An electron in a disc with a magnetic field and a Robin wall: Temple and Lehmann bounds

In effective atomic units, H = ½(−i∇ + A)² acts in the 2D continuum region r < 2, with ∂ψ/∂r = −0.25ψ at r = 2. The vector potential A_φ = ½r describes a uniform field B = 1. States go as e^(imφ). Enclose E, the lowest level with m = 1. Levels are counted within that sector.

Bounds, including intermediate ones, are rounded outwards (lower ones down, upper ones up). Gaps and percentages come from the printed numbers.

If E < ρ ≤ E₂, the second level, then (H − E)(H − ρ) ≥ 0. That gives Temple's E ≥ ⟨H⟩ − variance/(ρ − ⟨H⟩) whenever ⟨H⟩ < ρ. Here ½(m/r + A_φ)² = 0.5/r² + 0.5 + 0.125r². Since 0.5 + 0.125r² ≥ 0.5, and the second level without it is at least 3.682, E₂ ≥ 4.182. Rounding down, take ρ = 4.1.

Put r = 2x and write the radial function as r f(x). On 0 < x < 1,
  Hf = [−x f″ − 3f′ + (4x + 4x³)f]/(8x).
The measure is x³ dx, and f needs f′(1) = −(3/2)f(1). The first three basis functions are
  f₁ = 7 − 3x²,  Hf₁ = 13/2 + 2x² − (3/2)x⁴
  f₂ = 11x² − 7x⁴,  Hf₂ = −11 + (53/2)x² + 2x⁴ − (7/2)x⁶
  f₃ = 15x⁴ − 11x⁶,  Hf₃ = −45x² + (147/2)x⁴ + 2x⁶ − (11/2)x⁸
i, j | ⟨fᵢ, fⱼ⟩ | ⟨fᵢ, Hfⱼ⟩ | ⟨Hfᵢ, Hfⱼ⟩
1, 1 | 51/8 | 2123/240 | 3011/240
1, 2 | 281/60 | 1633/240 | 2681/240
2, 2 | 457/120 | 1661/240 | 17573/960
1, 3 | 147/40 | 9253/1680 | 1949/192
2, 3 | 19/6 | 21901/3360 | 4001/180
3, 3 | 307/112 | 13805/2016 | 334441/10080

Alone, f₁ has ⟨H⟩ = 2123/1530 ≈ 1.38758 and variance 0.04259. Subtracting 0.04259/2.712 ≈ 0.01570 gives E ≥ 1.3718.
The 2×2 secular equation 9646ε² − 57912ε + 61401 = 0 has roots 1.3753 and 4.6285 (rounded up), so E ≤ 1.3753. Lehmann's vector, which maximizes the Temple bound, is near
  f = 6f₁ − f₂ = 42 − 29x² + 7x⁴,
  Hf = 50 − (29/2)x² − 11x⁴ + (7/2)x⁶,
with ⟨H⟩ = 58493/42506 ≈ 1.376112 and variance 0.002926. Subtracting 0.002926/2.724 ≈ 0.001074 gives E ≥ 1.37503.
The 3×3 secular equation ε³ − 17.52865ε² + 73.75606ε − 70.87881 ≈ 0 has roots 1.3752, 4.3766 and 11.777 (rounded up), so E ≤ 1.3752. Lehmann's vector is near
  f = 49f₁ − 13f₂ + 2f₃ = 343 − 290x² + 121x⁴ − 22x⁶,
  Hf = 923/2 − (673/2)x² + (95/2)x⁴ + (99/2)x⁶ − 11x⁸,
with ⟨H⟩ ≈ 1.37515660 and variance 2.789e-5. Subtracting 2.789e-5/2.725 ≈ 0.00001023 gives E ≥ 1.3751463.

More polynomials close the gap, which is given relative to Δ = E₂ − E ≈ 2.99:
functions | Ritz upper | Temple with Ritz's vector | Lehmann lower | gap/Δ | seconds
1 | 1.388 | 1.371 | 1.371 | 0.0057 | 0.002
2 | 1.37529 | 1.37472 | 1.37503 | 8.7e-5 | 0.002
3 | 1.3751513 | 1.3751437 | 1.3751465 | 1.6e-6 | 0.004
4 | 1.375150491 | 1.375150442 | 1.375150459 | 1.1e-8 | 0.004

The lower bound that each floor gives, with three functions (the last is min Hψ/ψ for a polynomial with one node):
floor | ρ | Lehmann
potential's minimum | 4.182 | 1.37514691
local energy | 4.36 | 1.37514982
At ρ = 4.1, raising the lower bound from 1.3751465 to 1.375150459 closes 82% of the 3-function gap.

The sector's lowest level of H + gr² is concave in g, with slope ⟨r²⟩. Local-energy bounds put it above 1.397829 at g = 0.01, above 1.352407 at g = −0.01 and below 1.375151 at g = 0. The two chords give 2.2678 ≤ ⟨r²⟩ ≤ 2.2744.